Ising model on the stuffed kagome lattice, with J₁, J₁′, Y and h

The infinite stuffed kagome lattice consists of the integer points (x, y), of type A where x and y are both even and B elsewhere, with metric R² = x² + xy + y². Each site has a spin σ = ±1, and H = Σ J σᵢσⱼ + Σ Y σᵢσⱼσₖσₗ − Σ h σᵢ, counting each pair once, with couplings labelled by symmetry class. Y acts on every image of the rhombus (0,0), (1,0), (−1,1), (0,1) (3/2 per site).

class | R² | example | pairs per site
1 | 1 | (0,0) to (1,0), A–B | 3/2
1′ | 1 | (1,0) to (0,1), B–B | 3/2

Bound the ground-state energy per site, E₀, for (J₁, J₁′, Y, h) = (4, 3, −1, 9), (3, 2, −1, 3) and (−6, 4, −1, 1).

With spatial averages M = ⟨σ⟩, C = ⟨σᵢσⱼ⟩ and U = ⟨σᵢσⱼσₖσₗ⟩, the energy per site is E = (3/2)J₁C₁ + (3/2)J₁′C₁′ + (3/2)YU − (1/4)hM_A − (3/4)hM_B. An inequality that holds in every state of a small cluster can be averaged over all the cluster's symmetry images. That makes it a linear constraint on these moments in any configuration, periodic or not. Below, a, b, c, … are the values on a cluster's sites, in order, and brackets give the classes of their pairs. Each step adds a constraint that the last optimum violates, and minimizes E again. The steps were picked from a wider search, with the final certificate known.

For (4, 3, −1, 9), E = −(9/4)M_A − (27/4)M_B + 6C₁ + (9/2)C₁′ − (3/2)U. Term by term, E ≥ −21 at the moments (M_A, M_B, C₁, C₁′, U) = (1, 1, −1, −1, 1).
On the pair a (1,0), b (0,1) [types BB; in class 1′], L₁ = ⟨(1−a)(1−b)⟩ = 1 − 2M_B + C₁′ ≥ 0. It was −2 at the last optimum; now linear programming gives E ≥ −57/4 at (1, 0, −1, −1, 1).
On (0,0), (1,0) [types AB; in class 1], L₂ = ⟨(1−a)(1−b)⟩ = 1 − M_A − M_B + C₁ ≥ 0. It was −1; now E ≥ −12 at (0, 0, −1, −1, 1).
On the equilateral triangle a (0,0), b (1,0), c (0,1) [types ABB; ab, ac in class 1; bc in 1′], ⟨(a+b+c)²⟩ = 3 + 4C₁ + 2C₁′ ≥ 1, as the sum is odd, so L₃ = 1 + 2C₁ + C₁′ ≥ 0. It was −2; now E ≥ −33/4 at (1, 0, 0, −1, 1).
On (1,0), (0,1), (1,1) [types BBB; all pairs in class 1′], (a+b+c)² ≥ 1 gives L₄ = 1 + 3C₁′ ≥ 0. It was −2; now E ≥ −8 at (1/3, 1/3, −1/3, −1/3, 1).
On the rhombus a (0,0), b (1,0), c (−1,1), d (0,1) [types ABBB], add these lines, whose means follow the arrows:
  −2a → −2M_A
  −2(b + c + d) → −6M_B
  2ad + ab + ac → 4C₁
  bd + cd → 2C₁′
  −2abcd → −2U
Over 2⁴ states the least sum is −4, so L₅ = 2 − M_A − 3M_B + 2C₁ + C₁′ − U ≥ 0. It was −4/3; now E ≥ −6 at (1/3, 1/3, −1/3, −1/3, −1/3).
The certificate is E + 6 = (3/4)L₁ + (3/4)L₂ + (9/8)L₃ + (3/8)L₄ + (3/2)L₅, in which no term is negative. From above, a search of periodic cells suggests σ = −1 only where x − y ≡ 0 mod 3 (12-site √3×√3 cell). Per cell 12 of 18 and 12 of 18 pairs are antiparallel, which matches the optimum, so E₀ = −6.
Relative to the ordering energy (a uniformly random configuration’s energy minus this one’s), 6, the gap went 250%, 138%, 100%, 38%, 33%, 0, and dropping one constraint reopens it to 8.3% (L₁), 8.3% (L₂), 25% (L₃), 13% (L₄) or 33% (L₅). For general couplings the multipliers are (6Y + h)/4 on L₁, (6Y + h)/4 on L₂, (6J₁ + 6Y − h)/8 on L₃, (12J₁′ − 6J₁ − 6Y − h)/24 on L₄ and −3Y/2 on L₅. Varying h alone, the proof holds for 6 ≤ h ≤ 18. Below 6 the structure is beaten by σ = −1 only where x + y ≡ 0 mod 2 (4-site cell), with moments (−1, 1/3, −1/3, −1/3, 1). Above 18 it is beaten by σ = +1 everywhere, with moments (1, 1, 1, 1, 1).

For (3, 2, −1, 3), E = −(3/4)M_A − (9/4)M_B + (9/2)C₁ + 3C₁′ − (3/2)U. With L₁ to L₅, E ≥ −4 at (1, −1/3, −1/3, −1/3, 1).
The certificate is E + 4 = (3/2)L₃ + (1/4)L₄ + (3/4)L₅ + (3/4)(1 − U). Take σ = −1 only where x + y ≡ 0 mod 2 (4-site cell). Per cell 4 of 6 and 4 of 6 pairs are antiparallel, and the moments are (−1, 1/3, −1/3, −1/3, 1), so E₀ = −4.
Relative to the ordering energy, 4, dropping one constraint reopens the gap to 50% (L₃), 13% (L₄) or 25% (L₅).

For (−6, 4, −1, 1), E = −(1/4)M_A − (3/4)M_B − 9C₁ + 6C₁′ − (3/2)U. With L₁ to L₅, E ≥ −13 at (1, 1/3, 1, −1/3, 1).
On the sites of L₂, L₆ = ⟨(1−a)(1+b)⟩ = 1 − M_A + M_B − C₁ ≥ 0. It was −2/3; now E ≥ −77/6 at (1/3, 1/3, 1, −1/3, 1).
On the sites of L₃, (b+c−a)² ≥ 1 gives L₇ = 1 − 2C₁ + C₁′ ≥ 0. It was −4/3; now E ≥ −41/6 at (5/6, 1/6, 1/3, −1/3, 1).
On the sites of L₅, add:
  −(ab + ac) → −2C₁
  bd + cd → 2C₁′
  −2abcd → −2U
Over 2⁴ states the least sum is −2, so L₈ = 1 − C₁ + C₁′ − U ≥ 0. It was −2/3; now E ≥ −6 at (1, 1/3, 1/3, −1/3, 1/3).
The certificate is E + 6 = (3/8)L₁ + (1/8)L₄ + (15/4)L₇ + (3/2)L₈ + (1/4)(1 − M_A). Take σ = −1 only at (0,1), (3,1), (1,2), with periods (2,2), (−2,4) (12-site √3×√3 cell). Per cell 6 of 18 and 12 of 18 pairs are antiparallel, which matches the optimum, so E₀ = −6.
Relative to the ordering energy, 6, the gap went 117%, 114%, 14%, 0, and dropping one constraint reopens it to 4.2% (L₄), 81% (L₇) or 14% (L₈). Dropping just L₁ costs nothing. As M_B = 1/3 − (1/2)L₁ + (1/6)L₄, any configuration within ε of E₀ has 1/3 − (4/3)ε ≤ M_B ≤ 1/3 + (4/3)ε.

The searches whose results were kept took 0.5 s.